From DQG towards DQG+T1+T2, one inequality at a time: ClCC⁻ with C1–C2 at 1.8 Å, (6e, 6o)

The model geometry is linear, with these bond lengths in Å: C1–C2 1.25; C2–Cl 1.70. From there C1–C2 is set to 1.8 Å, the pieces moving rigidly. H is the Coulomb Hamiltonian of 6 electrons in the 6 natural orbitals of a ¹A₁ CASSCF/cc-pVDZ solution, with 12 inner orbitals (8 a₁, 2 b₁, 2 b₂) kept full. This finite model is defined by its integrals in double precision, and its lower bounds say nothing about the continuum.

Orbitals (C2v labels; main atomic weights):
1 (a₁): σ(C1–C2); C2 2s 46%, C1 2p 36%
2 (b₁), 3 (b₂): π(C1–C2); C2 2p 52%, C1 2p 46%
4 (b₁), 5 (b₂): π*(C1–C2); C1 2p 53%, C2 2p 44%
6 (a₁): σ*(C1–C2); C1 2p 58%, C2 2s 28%

The determinant Φ with occupations |222000⟩ lies at −534.8894 hartree. E is H's lowest singlet eigenvalue, in millihartree (mEh) from there, and −E will be called the correlation energy. Starting from the DQG lower bound, how much does each short violated inequality of type T1 or T2 buy?

Energy bounds are rounded outwards (lower ones down, upper ones up). The gaps and percentages that follow come from the printed numbers.

⟨H⟩ is linear in the one- and two-electron density matrices (the moments), so its minimum under conditions that every state obeys is a lower bound, here certified in interval arithmetic. The minimizing moments are called the optimum. With annihilators a, occupations n = a†a and their total N, ⟨B†B⟩ ≥ 0 for any linear combination B of monomials aa (D), a†a† (Q) or a†a (G). For aaa (T1) or a†aa (T2), the three-electron terms cancel in ⟨B†B + BB†⟩ ≥ 0. The moments are spin-invariant, and obey the sum rules ⟨X(N − 6)⟩ = ⟨XS_z⟩ = 0 for X = 1 or a†a.

Full CI (55 ¹A₁ functions) gives a state Ψ with the leading weights |222000⟩ 0.760, |202200⟩ 0.057, |220020⟩ 0.057, |211110⟩ 0.048, |112101⟩ 0.021, |121011⟩ 0.021 and occupations 1.923, 1.772, 1.772, 0.228, 0.228, 0.077. Ψ proves E ≤ −193.51 and is numerically exact, so a lower bound's gap to that is its own slack. DQG gives E ≥ −207.57, a gap of 7.3% of the correlation energy, and DQG+T1+T2 gives E ≥ −197.04 (1.8%, in 0.2 s). Each step below finds a few monomials that expose a violation in the last optimum, imposes the condition on all their combinations (a small block of its matrix), and minimizes again. Progress is given as a share of the way from DQG to DQG+T1+T2. Moments are uncertified, and those of the DQG optimum include the occupations 1.911, 1.771, 1.771, 0.229, 0.229, 0.089.

Step 1. The optimum violates T1 on orbitals 2, 3 [π(C1–C2)] and 4, 5 [π*(C1–C2)]. Take B₁ = a₅↓a₃↑a₂↑ and B₂ = a₄↑a₂↓a₂↑ (braces are anticommutators).
rounded mean of | Ψ | DQG
{B₁†, B₁} = n₂↑n₃↑n₅↓ + (1−n₂↑)(1−n₃↑)(1−n₅↓) = 1 − n₂↑ − n₃↑ − n₅↓ + n₂↑n₃↑ + n₂↑n₅↓ + n₃↑n₅↓ | 0.010 | 0.010
{B₂†, B₂} = n₂↑n₂↓n₄↑ + (1−n₂↑)(1−n₂↓)(1−n₄↑) | 0.003 | 0.000
{B₁†, B₂} = [n₂↑ + (1−n₂↑)]a†₃↑a†₅↓a₄↑a₂↓ = a†₃↑a†₅↓a₄↑a₂↓ | 0.001 | 0.011
In the last column B₂ has a mean square of about zero, which by Cauchy–Schwarz leaves no room for such a cross term. For B = B₁ − B₂, ⟨B†B + BB†⟩ = 0.010 + 0.000 − 2×0.011 = −0.012, against 0.011 in Ψ. Then E ≥ −207.43, up by 0.14, and 1.3% of the way.

Step 2. The optimum violates T1 on orbitals 1 [σ(C1–C2)], 4 [π*(C1–C2)] and 6 [σ*(C1–C2)]. Take B₁ = a₄↓a₄↑a₁↑ and B₂ = a₆↓a₆↑a₁↑.
rounded mean of | Ψ | after step 1
{B₁†, B₁} = n₁↑n₄↑n₄↓ + (1−n₁↑)(1−n₄↑)(1−n₄↓) = 1 − n₁↑ − n₄↑ − n₄↓ + n₁↑n₄↑ + n₁↑n₄↓ + n₄↑n₄↓ | 0.090 | 0.092
{B₂†, B₂} = n₁↑n₆↑n₆↓ + (1−n₁↑)(1−n₆↑)(1−n₆↓) | 0.005 | 0.001
{B₁†, B₂} = [n₁↑ + (1−n₁↑)]a†₄↑a†₄↓a₆↓a₆↑ = a†₄↑a†₄↓a₆↓a₆↑ | 0.013 | 0.025
In the last column the cross term's size exceeds the Cauchy–Schwarz limit √(0.092×0.001) = 0.010. For B = B₁ − 3B₂, ⟨B†B + BB†⟩ = 0.092 + 9×0.001 − 6×0.025 = −0.049, against 0.057 in Ψ. Then E ≥ −207.29, up by 0.14, and 2.7% of the way.

Step 3. The optimum violates T1 on orbitals 1 [σ(C1–C2)], 2, 3 [π(C1–C2)], 4, 5 [π*(C1–C2)] and 6 [σ*(C1–C2)]. Take B₁ = a₆↑a₅↑a₁↓, B₂ = a₅↑a₄↑a₂↓ and B₃ = a₅↓a₅↑a₃↑.
rounded mean of | Ψ | after step 2
{B₁†, B₁} = n₁↓n₅↑n₆↑ + (1−n₁↓)(1−n₅↑)(1−n₆↑) = 1 − n₁↓ − n₅↑ − n₆↑ + n₁↓n₅↑ + n₁↓n₆↑ + n₅↑n₆↑ | 0.011 | 0.014
{B₂†, B₂} = n₂↓n₄↑n₅↑ + (1−n₂↓)(1−n₄↑)(1−n₅↑) | 0.010 | 0.012
{B₃†, B₃} = n₃↑n₅↑n₅↓ + (1−n₃↑)(1−n₅↑)(1−n₅↓) | 0.003 | 0.000
{B₁†, B₂} = −[n₅↑ + (1−n₅↑)]a†₁↓a†₆↑a₄↑a₂↓ = −a†₁↓a†₆↑a₄↑a₂↓ | 0.006 | 0.014
{B₁†, B₃} = [n₅↑ + (1−n₅↑)]a†₁↓a†₆↑a₅↓a₃↑ = a†₁↓a†₆↑a₅↓a₃↑ | 0.002 | 0.007
{B₂†, B₃} = −[n₅↑ + (1−n₅↑)]a†₂↓a†₄↑a₅↓a₃↑ = −a†₂↓a†₄↑a₅↓a₃↑ | −0.001 | −0.007
For B = B₁ − B₂ − B₃, the last column gives ⟨B†B + BB†⟩ = 0.014 + 0.012 + 0.000 − 2×0.014 − 2×0.007 − 2×0.007 = −0.030, against 0.006 in Ψ. Then E ≥ −206.42, up by 0.87, and 11% of the way.

Step 4. The optimum violates T1 on orbitals 1 [σ(C1–C2)], 2, 3 [π(C1–C2)], 5 [π*(C1–C2)] and 6 [σ*(C1–C2)]. Take B₁ = a₆↑a₂↑a₁↑ and B₂ = a₅↑a₃↑a₂↑.
rounded mean of | Ψ | after step 3
{B₁†, B₁} = n₁↑n₂↑n₆↑ + (1−n₁↑)(1−n₂↑)(1−n₆↑) = 1 − n₁↑ − n₂↑ − n₆↑ + n₁↑n₂↑ + n₁↑n₆↑ + n₂↑n₆↑ | 0.005 | 0.005
{B₂†, B₂} = n₂↑n₃↑n₅↑ + (1−n₂↑)(1−n₃↑)(1−n₅↑) | 0.005 | 0.004
{B₁†, B₂} = −[n₂↑ + (1−n₂↑)]a†₁↑a†₆↑a₅↑a₃↑ = −a†₁↑a†₆↑a₅↑a₃↑ | 0.004 | 0.009
In the last column the cross term's size exceeds the Cauchy–Schwarz limit √(0.005×0.004) = 0.004. For B = B₁ − B₂, ⟨B†B + BB†⟩ = 0.005 + 0.004 − 2×0.009 = −0.009, against 0.002 in Ψ. Then E ≥ −205.89, up by 0.53, and 16% of the way.

Step 5. The optimum violates T2 on orbitals 1 [σ(C1–C2)], 2, 3 [π(C1–C2)], 4, 5 [π*(C1–C2)] and 6 [σ*(C1–C2)]. Take B₁ = a†₂↓a₆↑a₅↑, B₂ = a†₄↓a₅↑a₁↑ and B₃ = a†₄↓a₆↑a₃↑.
rounded mean of | Ψ | after step 4
{B₁†, B₁} = (1−n₂↓)n₅↑n₆↑ + n₂↓(1−n₅↑)(1−n₆↑) = n₂↓ − n₂↓n₅↑ − n₂↓n₆↑ + n₅↑n₆↑ | 0.785 | 0.780
{B₂†, B₂} = n₁↑(1−n₄↓)n₅↑ + (1−n₁↑)n₄↓(1−n₅↑) | 0.076 | 0.091
{B₃†, B₃} = n₃↑(1−n₄↓)n₆↑ + (1−n₃↑)n₄↓(1−n₆↑) | 0.042 | 0.027
{B₁†, B₂} = −[n₅↑ + (1−n₅↑)]a†₄↓a†₆↑a₂↓a₁↑ = −a†₄↓a†₆↑a₂↓a₁↑ | −0.089 | −0.116
{B₁†, B₃} = −[n₆↑ + (1−n₆↑)]a†₄↓a†₅↑a₃↑a₂↓ = −a†₄↓a†₅↑a₃↑a₂↓ | 0.122 | 0.129
{B₂†, B₃} = [(1−n₄↓) + n₄↓]a†₁↑a†₅↑a₆↑a₃↑ = a†₁↑a†₅↑a₆↑a₃↑ | −0.041 | −0.051
For B = B₁ − 2B₂ − 6B₃, the last column gives ⟨B†B + BB†⟩ = 0.780 + 4×0.091 + 36×0.027 + 4×0.116 − 12×0.129 − 24×0.051 = −0.192, against 0.509 in Ψ. Then E ≥ −205.65, up by 0.24, and 18% of the way.

Step 6. The optimum violates T1 on orbitals 2 [π(C1–C2)], 4 [π*(C1–C2)] and 6 [σ*(C1–C2)]. Take B₁ = a₆↓a₆↑a₂↑ and B₂ = a₄↓a₄↑a₂↑.
rounded mean of | Ψ | after step 5
{B₁†, B₁} = n₂↑n₆↑n₆↓ + (1−n₂↑)(1−n₆↑)(1−n₆↓) = 1 − n₂↑ − n₆↑ − n₆↓ + n₂↑n₆↑ + n₂↑n₆↓ + n₆↑n₆↓ | 0.1018 | 0.0912
{B₂†, B₂} = n₂↑n₄↑n₄↓ + (1−n₂↑)(1−n₄↑)(1−n₄↓) | 0.0033 | 0.0004
{B₁†, B₂} = [n₂↑ + (1−n₂↑)]a†₆↑a†₆↓a₄↓a₄↑ = a†₆↑a†₆↓a₄↓a₄↑ | 0.0128 | 0.0202
In the last column the cross term's size exceeds the Cauchy–Schwarz limit √(0.0912×0.0004) = 0.0060. For B = B₁ − 3B₂, ⟨B†B + BB†⟩ = 0.0912 + 9×0.0004 − 6×0.0202 = −0.0264, against 0.0547 in Ψ. Then E ≥ −205.58, up by 0.07, and 19% of the way.

Step 7. The optimum violates T1 on orbitals 1 [σ(C1–C2)], 2, 3 [π(C1–C2)], 4 [π*(C1–C2)] and 6 [σ*(C1–C2)]. Take B₁ = a₆↑a₃↑a₁↑ and B₂ = a₄↑a₃↑a₂↑.
rounded mean of | Ψ | after step 6
{B₁†, B₁} = n₁↑n₃↑n₆↑ + (1−n₁↑)(1−n₃↑)(1−n₆↑) = 1 − n₁↑ − n₃↑ − n₆↑ + n₁↑n₃↑ + n₁↑n₆↑ + n₃↑n₆↑ | 0.0054 | 0.0053
{B₂†, B₂} = n₂↑n₃↑n₄↑ + (1−n₂↑)(1−n₃↑)(1−n₄↑) | 0.0053 | 0.0012
{B₁†, B₂} = [n₃↑ + (1−n₃↑)]a†₁↑a†₆↑a₄↑a₂↑ = a†₁↑a†₆↑a₄↑a₂↑ | −0.0044 | −0.0063
In the last column the cross term's size exceeds the Cauchy–Schwarz limit √(0.0053×0.0012) = 0.0025. For B = B₁ + B₂, ⟨B†B + BB†⟩ = 0.0053 + 0.0012 − 2×0.0063 = −0.0061, against 0.0019 in Ψ. Then E ≥ −205.16, up by 0.42, and 23% of the way.

Step 8. The optimum violates T2 on orbitals 1 [σ(C1–C2)], 2, 3 [π(C1–C2)] and 4 [π*(C1–C2)]. Take B₁ = a†₄↓a₄↑a₂↑, B₂ = a†₁↓a₂↑a₁↑ and B₃ = a†₃↓a₃↑a₂↑.
rounded mean of | Ψ | after step 7
{B₁†, B₁} = n₂↑n₄↑(1−n₄↓) + (1−n₂↑)(1−n₄↑)n₄↓ = n₄↓ + n₂↑n₄↑ − n₂↑n₄↓ − n₄↑n₄↓ | 0.0289 | 0.0196
{B₂†, B₂} = n₁↑(1−n₁↓)n₂↑ + (1−n₁↑)n₁↓(1−n₂↑) | 0.0139 | 0.0155
{B₃†, B₃} = n₂↑n₃↑(1−n₃↓) + (1−n₂↑)(1−n₃↑)n₃↓ | 0.0133 | 0.0134
{B₁†, B₂} = −[n₂↑ + (1−n₂↑)]a†₁↓a†₄↑a₄↓a₁↑ = −a†₁↓a†₄↑a₄↓a₁↑ | −0.0030 | −0.0069
{B₁†, B₃} = [n₂↑ + (1−n₂↑)]a†₃↓a†₄↑a₄↓a₃↑ = a†₃↓a†₄↑a₄↓a₃↑ | 0.0033 | 0.0099
{B₂†, B₃} = −[n₂↑ + (1−n₂↑)]a†₁↑a†₃↓a₃↑a₁↓ = −a†₁↑a†₃↓a₃↑a₁↓ | 0.0114 | 0.0145
For B = B₁ + B₂ − B₃, the last column gives ⟨B†B + BB†⟩ = 0.0196 + 0.0155 + 0.0134 − 2×0.0069 − 2×0.0099 − 2×0.0145 = −0.0141, against 0.0207 in Ψ. Then E ≥ −204.90, up by 0.26, and 25% of the way.

Some later steps, taken in the same way:
step | type | the block's lowest eigenvalue | E ≥ | of the way | gap over −E
10 | T2 | −0.0053 | −204.46 | 30% | 5.7%
15 | T1 | −0.0036 | −203.82 | 36% | 5.3%
20 | T2 | −0.0018 | −203.54 | 38% | 5.2%
30 | T1 | −0.00088 | −202.89 | 44% | 4.8%
40 | T2 | −0.00051 | −202.66 | 47% | 4.7%

At step 10, withdrawing the block of step 1, 2, 3, 4, 5, 6, 7 or 8 would cost under 0.01, under 0.01, 1.07, 0.91, 0.21, 0.07, 0.28 or 0.38 mEh. After step 40, the whole matrices still have an eigenvalue of −0.0047 in T1 and −0.0082 in T2.